20 + 4 + 2 unequal charges on the sphere S² with the Coulomb repulsion 1/r

26 classical particles lie on the unit sphere in ℝ³: 20 of kind A with charge q = 1, 4 of kind B with charge q = 3 and 2 of kind C with charge q = 4. A pair at chord distance r has the energy qq′ times 1/r. Enclose the lowest total energy E₀.

Bounds are rounded outwards (lower ones down, upper ones up). Unless stated otherwise, gaps come from the printed bounds.

With t = x·y = 1 − r²/2, two unit charges have f(t) = 1/(2 − 2t)^(1/2). The zonal polynomials of S² are P₁ = t, P₂ = (3t² − 1)/2, P₃ = (5t³ − 3t)/2, P₄ = (35t⁴ − 30t² + 3)/8, … By the addition theorem, Σ_ij z_i z_j P_k(t_ij) ≥ 0 for any weights z.

First take z = q. Then any h = Σ c_k P_k ≤ f with c₁, c₂, … ≥ 0 gives E₀ ≥ [1600c₀ − 88h(1)]/2, as Σq = 40 and Σq² = 88. That is the Delsarte–Yudin problem for M = 200/11 ≈ 18.182 equal particles. If their low multipoles vanished, a particle's partners would have Σ t^j = M⟨t^j⟩ − 1, with the uniform average ⟨t^j⟩, that is −1, 5.0606, −1, 2.6364, −1, 1.5974, … The best h of degree m touches f at the nodes t of their Gauss or Radau rule, with weights w, and proves 44 Σ w f. The table uses the unrounded t and w.
m | t (w) | f(t) | lower bound
1 | −0.058 (17.18) | 0.6874 | 519.6
2 | −1 (4.25), 0.251 (12.94) | 0.5000, 0.8170 | 558.4
3 | −0.610 (8.39), 0.469 (8.79) | 0.5572, 0.9706 | 581.0
4 | −1 (1.82), −0.357 (8.48), 0.560 (6.88) | 0.5000, 0.6070, 1.066 | 589.2
5 | −0.808 (4.33), −0.132 (7.23), 0.613 (5.63) | 0.5259, 0.6646, 1.137 | 592.85
6 | −1 (0.78), −0.692 (4.56), −0.058 (6.53), 0.625 (5.31) | 0.5000, 0.5435, 0.6874, 1.154 | 593.45

A single h touches f at the same t for all pairs, whatever their charges. Instead give pairs of the kinds a and b their own h_ab = c_ab + Σ G_k[a, b] P_k ≤ f. If the matrices G_k are positive semidefinite, each multipole term T_k = ½ Σ_ij q_i q_j G_k[a_i, a_j] P_k(t_ij) is nonnegative, and E is a constant plus Σ_pairs qq′(f − h_ab) + Σ T_k. A certificate of degree 3, checked in interval arithmetic, is
h_AA = 0.8253 + 0.565 P₁ + 0.319 P₂ + 0.166 P₃
h_AB = 0.8216 + 0.525 P₁ + 0.273 P₂ + 0.115 P₃
h_AC = 0.8179 + 0.507 P₁ + 0.252 P₂ + 0.097 P₃
h_BB = 0.8135 + 0.489 P₁ + 0.235 P₂ + 0.081 P₃
h_BC = 0.8085 + 0.472 P₁ + 0.217 P₂ + 0.068 P₃
h_CC = 0.8031 + 0.456 P₁ + 0.201 P₂ + 0.058 P₃
The G_k pass an exact positivity test, with determinants 2.4×10⁻⁷, 2.7×10⁻⁷, 1.9×10⁻⁷. The constant is qq′c_ab for each pair, less ½q² Σ_k G_k[a, a] for each particle:
E₀ ≥ 190 × 0.8253 + 240 × 0.8216 + 160 × 0.8179 + 54 × 0.8135 + 96 × 0.8085 + 16 × 0.8031 − 10 × 1.05 − 18 × 0.805 − 16 × 0.715 = 582.8196.

Semidefinite programs give the best certificates. The middle columns are the dual optimum's nearest shell with at least 0.05 partners, as t (partners), and are uncertified.
degree | A around A | A around B | A around C | B around B | B around C | C around C | lower bound | seconds
1 | 0.004 (19) | −0.048 (20) | −0.076 (20) | −0.104 (3) | −0.132 (4) | −0.162 (1) | 520.0 | 0.07
2 | 0.336 (14.94) | 0.263 (14.83) | 0.224 (13.5) | 0.182 (2.17) | 0.14 (3.36) | 0.096 (1) | 559.3 | 0.1
3 | 0.574 (10.22) | 0.481 (8.97) | 0.43 (10.55) | 0.376 (2.49) | 0.319 (1.55) | 0.259 (1) | 582.9 | 0.1
6 | 0.787 (4.68) | 0.641 (5.7) | 0.564 (8.02) | 0.466 (1.51) | 0.368 (1.74) | −0.793 (1) | 599.29 | 0.2
9 | 0.808 (2.92) | 0.678 (6.79) | 0.625 (7.74) | 0.497 (0.41) | −0.049 (3.98) | −0.118 (0.12) | 601.019 | 0.4
15 | 0.807 (2.82) | 0.681 (7.06) | 0.626 (7.67) | 0.507 (0.06) | −0.022 (3.05) | −0.128 (0.86) | 601.0515 | 0.7
24 | 0.807 (2.83) | 0.681 (7.05) | 0.626 (7.66) | 0.507 (0.06) | −0.021 (3.09) | −0.129 (0.82) | 601.0519 | 1.5

The best of 800 numerical descents (point group C2v) has its nearest pairs in these ranges (up to four in a row).
pairs | t (partners) | energy of all such pairs
A around A | 0.84 to 0.79 (2.9), 0.44 to 0.32 (3.8), 0.22 (0.1), 0.09 (0.2) | 156.7612
A around B | 0.7 to 0.65 (6.5), 0.29 to 0.23 (2.5), 0.14 (1), −0.27 to −0.4 (3.5) | 200.0007
A around C | 0.64 to 0.59 (8), 0.16 to 0.13 (4), −0.46 to −0.49 (4), −0.74 (2) | 133.1227
B around B | 0.5 (0.5), 0.05 (2), −0.99 (0.5) | 39.6053
B around C | −0.03 (2), −0.16 (1), −0.93 (1) | 61.3675
C around C | −0.21 (1) | 10.2859
So 601.0519 ≤ E₀ ≤ 601.1433. Relative to the correlation energy (the 154.9 saved over random positions), the gap is 5.0% with a single h of degree 6, and with matrices 52% at degree 1, 27% at 2, 12% at 3, 1.2% at 6, 0.080% at 9, 0.059% at 15 and 0.059% at 24.

From unrounded values, the last gap comes from f − h on AA pairs (20%), f − h on AB pairs (19%), T₇ (12%), f − h on AC pairs (10%) and other terms, each no larger (39% in all). In the degree-24 certificate, the top eigenvectors of G₁, G₂, …, times the charges, weight a C 3.37, 2.8, 2.12, 1.38, 0.62, −0.14, −0.85, −1.46 times as much as an A, against the charge ratio 4.